Bounds from concavity in the spinless t–V model on the diamond chain at n = 1/2

Spinless fermions move on an infinite one-dimensional lattice with sites A, B and C in each cell. Each cell's bonds, with the far end's cell offset in brackets, are A–B, A–C, B–A(1), C–A(1). Coordination numbers are 4 for A, and 2 for B and C.

  H = Σ_bonds [−t T_ij + V q_i q_j],

with T_ij = c†_i c_j + h.c. and q_i = n_i − ½. Here t = 1 and V = −1. There are n = 1/2 fermions per site, or 3/2 per cell, and e is the ground-state energy per site. What do energy bounds at other values of V prove about w = ⟨∂H/∂V⟩ per site, in any ground state at V = −1?

Bounds on e and w are rounded outwards (lower ones down, upper ones up), and a tiny safety margin can shift even round values. Gaps come from the printed numbers.

Here w = (4/3)⟨q_i q_j⟩, averaged over equivalent terms. The ground state at V = −1 is a trial state at any other V, so e(V) ≤ e(−1) + (V + 1)w. A lower bound at a larger V therefore limits w from below, and one at a smaller V from above.

Lower bounds come from Anderson's argument. In a symmetry-averaged state equivalent terms have equal means, so one cell of H has the same mean as any cluster operator h with the same total coefficient for each type of term. That mean is at least the lowest level of h over all particle numbers. The equivalent sites are B ~ C. The coefficients are optimized on the sites A0 B0 C0 A1 B1 C1, and then on A0 B0 C0 A1 B1 C1 A2 B2 C2 A3 B3 C3 A4, there with T_ij and q_i q_j allowed on further pairs, in 2 s a point. Sites are named by position, so B1 is site B of cell 1. Upper bounds are from matrix-product states of bond dimension up to 56. The gap between the two is given relative to the energy that the upper bound gains over uncorrelated sites, filled at random. These have energy 0.

At V = −1, with sites numbered from 1 as listed, the coefficients on six sites round to
  h = −0.52(T_12 + T_13)/2 − 1.64(T_24 + T_34)/2 − 1.84(T_45 + T_46)/2 − 0.78(q_1 q_2 + q_1 q_3)/2 − 0.73(q_2 q_4 + q_3 q_4)/2 − 2.49(q_4 q_5 + q_4 q_6)/2.
With 0, 1, 2, … fermions the lowest levels are about −1.00, −1.814, −1.814, −1.814, −1.814, −1.814, −1.00. The proved minimum gives e ≥ −1.8142/3 ≥ −0.6048. A separate certificate, not shown, has less rounded coefficients, and its own minimum over all particle numbers gives −0.6047.

At V = −2, the coefficients on six sites round to
  h = −1.34(T_12 + T_13)/2 − 1.33(T_24 + T_34)/2 − 1.33(T_45 + T_46)/2 − 2.66(q_1 q_2 + q_1 q_3)/2 − 2.67(q_2 q_4 + q_3 q_4)/2 − 2.67(q_4 q_5 + q_4 q_6)/2.
The levels are about −2.000, −2.000, −1.75, −1.67, −1.75, −2.000, −2.000. The proved minimum gives e ≥ −2.0001/3 = −0.6667.

The table's other lower bounds, including all those on 13 sites, come from separate certificates that are not shown. Unless stated otherwise, what follows uses the better lower bound in each row.
V | lower bound, 6 sites | lower bound, 13 sites | upper bound | gap
−4 | −1.3334 | −1.3334 | – | –
−3 | −1.0001 | −1.0001 | – | –
−2 | −0.6667 | −0.6667 | −0.5595 | 19%
−1.5 | −0.6127 | −0.5928 | – | –
−1 | −0.6047 | −0.5761 | −0.5535 | 4.1%
−0.75 | −0.6168 | −0.5787 | – | –
−0.5 | −0.6309 | −0.5850 | −0.5714 | 2.4%
−0.25 | −0.6474 | −0.5953 | – | –
0 | −0.6667 | −0.6102 | – | –

The chords from V = −1 are:
  to −4: w ≤ (−0.5535 + 1.3334)/3 ≤ 0.260
  to −3: w ≤ (−0.5535 + 1.0001)/2 ≤ 0.224
  to −2: w ≤ (−0.5535 + 0.6667) ≤ 0.114
  to −1.5: w ≤ (−0.5535 + 0.5928)/0.5 ≤ 0.079
  to −0.75: w ≥ (−0.5787 + 0.5535)/0.25 ≥ −0.101
  to −0.5: w ≥ (−0.5850 + 0.5535)/0.5 ≥ −0.063
  to −0.25: w ≥ (−0.5953 + 0.5535)/0.75 ≥ −0.056
  to 0: w ≥ (−0.6102 + 0.5535) ≥ −0.057
So −0.056 ≤ w ≤ 0.079, from V = −0.25 and −1.5. The trial state has −0.024 (uncertified). With six sites the range is −0.114 to 0.114. The short chord to −0.75 is not the best, and over so small a step the gap 0.0226 amounts to 0.090 in w.

At V = −2 the best chords go to −0.75 and −4: w ≥ (−0.5787 + 0.5595)/1.25 ≥ −0.016 and w ≤ (−0.5595 + 1.3334)/2 ≤ 0.387, against 0.040 in the trial state.
At V = −0.5 the best chords go to 0 and −1: w ≥ (−0.6102 + 0.5714)/0.5 ≥ −0.078 and w ≤ (−0.5714 + 0.5761)/0.5 ≤ 0.010, against −0.047 in the trial state.
These two ranges overlap, so they do not prove that w changes at all. Concavity also fills in the table: e(−0.875) is at least the average of −0.5761 and −0.5787, so at least −0.5774, and at most −0.5535 + 0.125 × (0.079) ≤ −0.5436.